Ising model on the hcp lattice, with J₁, J₁′, J₂, J₃, J₄ and J₄′

The infinite hcp lattice consists of the integer points (x, y, z) with x − y ≡ 0 mod 3 for even z and x − y ≡ 1 mod 3 for odd z, with metric R² = x² + xy + y² + 2z². Each site has a spin σ = ±1, and H = Σ J σᵢσⱼ, counting each pair once, with couplings labelled by symmetry class.

class | R² | example | pairs per site
1 | 3 | (0,0,0) to (1,1,0), Δz = 0 | 3
1′ | 3 | (0,0,0) to (1,0,1), Δz = ±1 | 3
2 | 6 | (0,0,0) to (0,2,1) | 3
3 | 8 | (0,0,0) to (0,0,2) | 1
4 | 9 | (0,0,0) to (2,1,1), Δz = ±1 | 6
4′ | 9 | (0,0,0) to (3,0,0), Δz = 0 | 3

Bound the ground-state energy per site, E₀, for (J₁, J₁′, J₂, J₃, J₄, J₄′) = (5, 5, −2, −2, −1, −1), (4, 2, −1, 2, 1, −2), (−20, −6, 11, −7, −4, 13) and (20, 2, −1, 7, 7, −2).

With spatial averages C = ⟨σᵢσⱼ⟩, the energy per site is E = 3J₁C₁ + 3J₁′C₁′ + 3J₂C₂ + J₃C₃ + 6J₄C₄ + 3J₄′C₄′. An inequality that holds in every state of a small cluster can be averaged over all the cluster's symmetry images. That makes it a linear constraint on these moments in any configuration, periodic or not. Below, a, b, c, … are the values on a cluster's sites, in order, and brackets give the classes of their pairs. Each step adds a constraint that the last optimum violates, and minimizes E again. The steps were picked from a wider search, with the final certificate known.

For (5, 5, −2, −2, −1, −1), E = 15C₁ + 15C₁′ − 6C₂ − 2C₃ − 6C₄ − 3C₄′. Term by term, E ≥ −47 at the moments (C₁, C₁′, C₂, C₃, C₄, C₄′) = (−1, −1, 1, 1, 1, 1).
On the equilateral triangle a (0,0,0), b (1,1,0), c (1,0,1) [ab in class 1; ac, bc in 1′], ⟨(a+b+c)²⟩ = 3 + 2C₁ + 4C₁′ ≥ 1, as the sum is odd, so L₁ = 1 + C₁ + 2C₁′ ≥ 0. It was −2 at the last optimum; now linear programming gives E ≥ −32 at (−1, 0, 1, 1, 1, 1).
On the right triangle a (0,0,0), b (2,1,1), c (0,2,1) [bc in 1; ac in 2; ab in 4], (b+c−a)² ≥ 1 gives L₂ = 1 + C₁ − C₂ − C₄ ≥ 0. It was −2; now E ≥ −20 at (−1, 0, 1, 1, −1, 1).
On (0,0,0), (1,1,0), (−1,2,0) [all pairs in class 1], (a+b+c)² ≥ 1 gives L₃ = 1 + 3C₁ ≥ 0. It was −2; now E ≥ −19 at (−1/3, −1/3, 1, 1, −1/3, 1).
On (0,0,0), (3,0,0), (1,0,1) [ac in 1′; bc in 2; ab in 4′], (a−b+c)² ≥ 1 gives L₄ = 1 + C₁′ − C₂ − C₄′ ≥ 0. It was −4/3, but (−1/3, −1/3, −1/3, 1, 1, 1) still reaches −19.
On (0,0,0), (0,3,0), (1,0,1) [ac in 1′; bc in 4; ab in 4′], (a−b+c)² ≥ 1 gives L₅ = 1 + C₁′ − C₄ − C₄′ ≥ 0. It was −4/3; now E ≥ −17 at (−1/3, −1/3, 1/3, 1, 1/3, 1/3).
The certificate is E + 17 = 6L₁ + (9/2)L₂ + (3/2)L₃ + (3/2)L₄ + (3/2)L₅ + 2(1 − C₃), in which no term is negative. From above, a search of periodic cells suggests σ = −1 only where y + 2z ≡ 0, 1 mod 4 (8-site cell). Per cell 16 of 24, 16 of 24, 8 of 24, 0 of 8, 16 of 48 and 8 of 24 pairs are antiparallel, which matches the optimum, so E₀ = −17.
Relative to the ordering energy (a uniformly random configuration’s energy minus this one’s), 17, the gap went 176%, 88%, 18%, 12%, 12%, 0, and dropping one constraint reopens it to 47% (L₁), 35% (L₂), 18% (L₃), 12% (L₄) or 12% (L₅). For general couplings the multipliers are (3J₁′ + 3J₄′)/2 on L₁, (3J₄′ − 3J₂ − 6J₄)/2 on L₂, (2J₁ − J₁′ + J₂ + 2J₄ − 2J₄′)/2 on L₃, (6J₄ − 3J₂ − 3J₄′)/2 on L₄, (3J₂ − 6J₄ − 3J₄′)/2 on L₅ and −J₃ on (1 − C₃). Varying J₂ alone, the proof holds for −3 ≤ J₂ ≤ −1. Below −3 the structure is beaten by σ = −1 only where x + y ≡ 0 mod 2 (4-site cell, B19 order), with moments (−1/3, −1/3, 1, 1, −1/3, −1/3).

For (4, 2, −1, 2, 1, −2), E = 12C₁ + 6C₁′ − 3C₂ + 2C₃ + 6C₄ − 6C₄′. With L₁ to L₅, E ≥ −19 at (−1/3, −1/3, −1/3, −1, −1, 1).
On (0,0,0), (3,0,0), (0,2,1) [ac in 2; bc in 4; ab in 4′], (b+c−a)² ≥ 1 gives L₆ = 1 − C₂ + C₄ − C₄′ ≥ 0. It was −2/3; now E ≥ −17 at (−1/3, −1/3, −1, −1, −1, 1).
On (0,0,0), (1,0,1), (0,0,2) [ab, bc in 1′; ac in 3], (a+b+c)² ≥ 1 gives L₇ = 1 + 2C₁′ + C₃ ≥ 0. It was −2/3; now E ≥ −47/3 at (−1/3, −1/3, −1, −1/3, −1, 1).
On (0,0,0), (2,1,1), (0,0,2) [ac in 3; ab, bc in 4], (a+b+c)² ≥ 1 gives L₈ = 1 + C₃ + 2C₄ ≥ 0. It was −4/3; now E ≥ −41/3 at (−1/3, −1/3, −1/3, −1/3, −1/3, 1).
On a (0,0,0), b (1,0,1), c (−1,1,1), d (0,2,1), e (0,0,2) [bc, bd, cd in 1; ab, ac, be, ce in 1′; ad, de in 2; ae in 3], ⟨(a+b+c+d+e)²⟩ = 5 + 6C₁ + 8C₁′ + 4C₂ + 2C₃ ≥ 1, so L₉ = 2 + 3C₁ + 4C₁′ + 2C₂ + C₃ ≥ 0. It was −4/3; now E ≥ −12 at (−1/3, 0, 0, −1, 0, 1).
The certificate is E + 12 = (11/4)L₃ + (11/2)L₆ + (1/2)L₇ + (1/4)L₈ + (5/4)L₉ + (1/2)(1 − C₄′). Take σ = −1 only where 4x + 3z ≡ 0, 2, 4, 7, 9, 11 mod 12 (12-site cell). Per cell 24 of 36, 18 of 36, 18 of 36, 12 of 12, 36 of 72 and 0 of 36 pairs are antiparallel, which matches the optimum, so E₀ = −12.
Relative to the ordering energy, 12, the gap went 58%, 42%, 31%, 14%, 0, and dropping one constraint reopens it to 42% (L₃), 25% (L₆) or 14% (L₉). Dropping just L₇ or L₈ costs nothing. The simpler choice of σ = −1 only where 2x − z ≡ 0, 3, 5 mod 6 (6-site cell) has moments (−1/3, −1/9, −1/9, −1/3, −1/9, 1), so the certificate's nonzero terms are L₇ = 4/9 and L₈ = 4/9, and it lies (1/2)·(4/9) + (1/4)·(4/9) = 1/3 above the lower bound.

For (−20, −6, 11, −7, −4, 13), E = −60C₁ − 18C₁′ + 33C₂ − 7C₃ − 24C₄ + 39C₄′. With L₁ to L₉, E ≥ −181 at (1, 1, −1, 1, 1, −1).
On (0,0,0), (3,0,0), (1,1,0) [ac, bc in 1; ab in 4′], (a+b−c)² ≥ 1 gives L₁₀ = 1 − 2C₁ + C₄′ ≥ 0. It was −2; now E ≥ −121 at (0, 1, −1, 1, 1, −1).
On the sites of L₂, (a−b+c)² ≥ 1 gives L₁₁ = 1 − C₁ + C₂ − C₄ ≥ 0. It was −1; now E ≥ −97 at (0, 1, −1, 1, 0, −1).
On (0,0,0), (3,0,0), (0,3,0) [all pairs in class 4′], (a+b+c)² ≥ 1 gives L₁₂ = 1 + 3C₄′ ≥ 0. It was −2; now E ≥ −83 at (1/3, 1, −1, 1, −1/3, −1/3).
On (0,0,0), (1,1,0), (0,2,1) [ab in 1; bc in 1′; ac in 2], (a−b+c)² ≥ 1 gives L₁₃ = 1 − C₁ − C₁′ + C₂ ≥ 0. It was −4/3; now E ≥ −71 at (1/3, 1, 1/3, 1, 1, −1/3).
On the sites of L₅, (a+b−c)² ≥ 1 gives L₁₄ = 1 − C₁′ − C₄ + C₄′ ≥ 0. It was −4/3; now E ≥ −65 at (1/3, 1/3, −1/3, 1, 1/3, −1/3).
On a (0,0,0), b (1,1,0), c (0,3,0), d (−1,1,1), e (0,2,1) [ab, bc, de in 1; ad, be, ce in 1′; ae, bd in 2; cd in 4; ac in 4′], ⟨(a−b+c−d+e)²⟩ = 5 − 6C₁ − 2C₁′ + 4C₂ − 2C₄ + 2C₄′ ≥ 1, so L₁₅ = 2 − 3C₁ − C₁′ + 2C₂ − C₄ + C₄′ ≥ 0. It was −2/3; now E ≥ −56 at (1/3, 0, 0, 1, 2/3, −1/3).
On a (0,0,0), b (−2,1,0), c (1,1,0), d (0,−1,1), e (0,2,1) [ab, ac in 1; ad, ce in 1′; ae, bd in 2; be, cd in 4; bc, de in 4′], ⟨(a−b−c+d+e)²⟩ = 5 − 4C₁ − 4C₄ + 4C₄′ ≥ 1, so L₁₆ = 1 − C₁ − C₄ + C₄′ ≥ 0. It was −1/3; now E ≥ −54 at (1/3, 1/3, 0, 1, 1/3, −1/3).
On a (0,0,0), b (3,0,0), c (1,1,0), d (0,3,0), e (1,0,1) [ac, bc, cd in 1; ae, ce in 1′; be in 2; de in 4; ab, ad, bd in 4′], ⟨(a+b−c+d−e)²⟩ = 5 − 6C₁ − 2C₂ − 2C₄ + 6C₄′ ≥ 1, so L₁₇ = 2 − 3C₁ − C₂ − C₄ + 3C₄′ ≥ 0. It was −1/3; now E ≥ −375/7 at (5/21, 5/21, −1/7, 1, 3/7, −1/3).
On a (2,−1,0), b (0,0,0), c (−2,1,0), d (1,1,0), e (0,2,1) [ab, ad, bc, bd in 1; de in 1′; be in 2; ae, ce in 4; cd in 4′; ac in a further class 6, with R² = 12], ⟨(a−b+c+d−e)²⟩ = 5 − 4C₁ − 2C₁′ + 2C₂ − 4C₄ + 2C₄′ + 2C₆ ≥ 1, so 2 − 2C₁ − C₁′ + C₂ − 2C₄ + C₄′ + C₆ ≥ 0. On a (2,−1,0), b (0,0,0), c (3,0,0), d (2,2,0), e (0,3,0) [ab, ac, cd, de in 1; ad, bc, be, ce in 4′; ae, bd in 6], ⟨(b+c+e−a−d)²⟩ = 5 − 8C₁ + 8C₄′ − 4C₆ ≥ 1, so 1 − 2C₁ + 2C₄′ − C₆ ≥ 0. Adding these two cancels C₆ and leaves L₁₈ = 3 − 4C₁ − C₁′ + C₂ − 2C₄ + 3C₄′ ≥ 0. It was −4/21; now E ≥ −53 at (1/3, −1/3, −1/3, 1, 1/3, −1/3).
The certificate is E + 53 = 4L₁₂ + 15L₁₅ + 3L₁₆ + 3L₁₈ + 7(1 − C₃). Take σ = −1 only where x − y ≡ 0, 1 mod 4 (8-site cell). Per cell 8 of 24, 16 of 24, 16 of 24, 0 of 8, 16 of 48 and 16 of 24 pairs are antiparallel, which matches the optimum, so E₀ = −53.
Relative to the ordering energy, 53, the gap went 242%, 128%, 83%, 57%, 34%, 23%, 5.7%, 1.9%, 1.1%, 0, and dropping one constraint reopens it to 14% (L₁₂), 17% (L₁₅) or 1.1% (L₁₈). Dropping just L₁₆ costs nothing. For general couplings the multipliers are (J₁ + 2J₁′ + 2J₂ + 2J₄ + 2J₄′)/2 on L₁₂, (12J₁′ + 6J₂ + 6J₄ − 3J₁)/2 on L₁₅, 9J₁′ + 3J₂ − 6J₄ on L₁₆, (6J₁′ + 6J₄ − 3J₁)/2 on L₁₇, (3J₁ − 18J₁′ − 6J₂ − 6J₄)/2 on L₁₈ and −J₃ on (1 − C₃). Varying J₁′ alone, the proof holds for −6 ≤ J₁′ ≤ −17/3.

For (20, 2, −1, 7, 7, −2), E = 60C₁ + 6C₁′ − 3C₂ + 7C₃ + 42C₄ − 6C₄′. With L₁ to L₁₈, E ≥ −58 at (−1/3, −1/3, −1/3, 1, −1, 1/3).
On (0,0,0), (−1,2,0), (2,1,1) [ab in 1; ac, bc in 4], (a+b+c)² ≥ 1 gives L₁₉ = 1 + C₁ + 2C₄ ≥ 0. It was −4/3; now E ≥ −124/3 at (−1/3, −1/3, 1/3, −1/3, −1/3, 1/3).
On a (1,0,−1), b (1,1,0), c (2,2,0), d (0,3,0), e (1,0,1) [bc, bd, cd in 1; ab, be in 1′; ae in 3; ac, ad, ce, de in 4], ⟨(a+b+c+d+e)²⟩ = 5 + 6C₁ + 4C₁′ + 2C₃ + 8C₄ ≥ 1, so L₂₀ = 2 + 3C₁ + 2C₁′ + C₃ + 4C₄ ≥ 0. It was −4/3; now E ≥ −118/3 at (−1/3, 1/3, −1/3, −1/3, −1/3, 1).
On a (0,0,0), b (0,3,0), c (1,0,1), d (−1,1,1), e (0,2,1) [cd, ce, de in 1; ac, ad, be in 1′; ae in 2; bc, bd in 4; ab in 4′], ⟨(b+c+d+e−a)²⟩ = 5 + 6C₁ − 2C₁′ − 2C₂ + 4C₄ − 2C₄′ ≥ 1, so L₂₁ = 2 + 3C₁ − C₁′ − C₂ + 2C₄ − C₄′ ≥ 0. It was −2/3; now E ≥ −112/3 at (−1/3, 1/3, −1, −1/3, −1/3, 1).
On a (2,−1,0), b (0,0,0), c (1,1,0), d (2,1,1), e (0,2,1) [ab, ac, bc, de in 1; cd, ce in 1′; ad, be in 2; ae, bd in 4], ⟨(a+b+c+d+e)²⟩ = 5 + 8C₁ + 4C₁′ + 4C₂ + 4C₄ ≥ 1, so L₂₂ = 1 + 2C₁ + C₁′ + C₂ + C₄ ≥ 0. It was −2/3; now E ≥ −106/3 at (−1/3, 1/3, −1/3, −1/3, −1/3, 1/3).
On a (1,0,−1), b (3,−3,0), c (1,−2,0), d (4,−2,0), e (−1,−1,0), f (2,−1,0), g (0,0,0), k (3,0,0), l (−2,1,0), m (1,1,0), o (−1,2,0), p (2,2,0), r (0,3,0), s (1,0,1), add these lines, whose means follow the arrows:
  4(bd + el + pr) + 2(bc + bf + ce + cf + cg + df + dk + eg + fg + fk + fm + gl + gm + go + km + kp + lo + mo + mp + mr + or) → 54C₁
  −(af + ag + am + fs + gs + ms) → −6C₁′
  5as → 5C₃
  3(ab + ad + ae + al + ap + ar + bs + ds + es + ls + ps + rs) → 36C₄
  −(bg + dm + ef + fp + gr + lm) → −6C₄′
  2(be + dp + lr) − (bm + dg + em + fl + fr + gp) → 0, in class 6
Over 2¹⁴ states the least sum is −29, so L₂₃ = 29 + 54C₁ − 6C₁′ + 5C₃ + 36C₄ − 6C₄′ ≥ 0. It was −20/3; now E ≥ −100/3 at (−1/3, −1/9, −1/9, −1/3, −1/9, 1).
The certificate is E + 100/3 = (13/3)L₃ + (1/3)L₆ + (16/3)L₂₀ + (11/3)L₂₁ + L₂₂ + (1/3)L₂₃. Take σ = −1 only where 2x − z ≡ 0, 3, 5 mod 6 (6-site cell). Per cell 12 of 18, 10 of 18, 10 of 18, 4 of 6, 20 of 36 and 0 of 18 pairs are antiparallel, which matches the optimum, so E₀ = −100/3.
Relative to the ordering energy, 100/3, the gap went 74%, 24%, 18%, 12%, 6.0%, 0, and dropping one constraint reopens it to 8.4% (L₃), 20% (L₂₀), 2.0% (L₂₁), 2.0% (L₂₂) or 6.0% (L₂₃). Dropping just L₆ costs nothing. As C₂ = −1/9 − (2/9)L₃ + (7/9)L₆ − (5/9)L₂₀ − (13/9)L₂₁ + (1/3)L₂₂ + (1/9)L₂₃, any configuration within ε of E₀ has −1/9 − (13/33)ε ≤ C₂ ≤ −1/9 + (7/3)ε.

The searches whose results were kept took 0.8 s.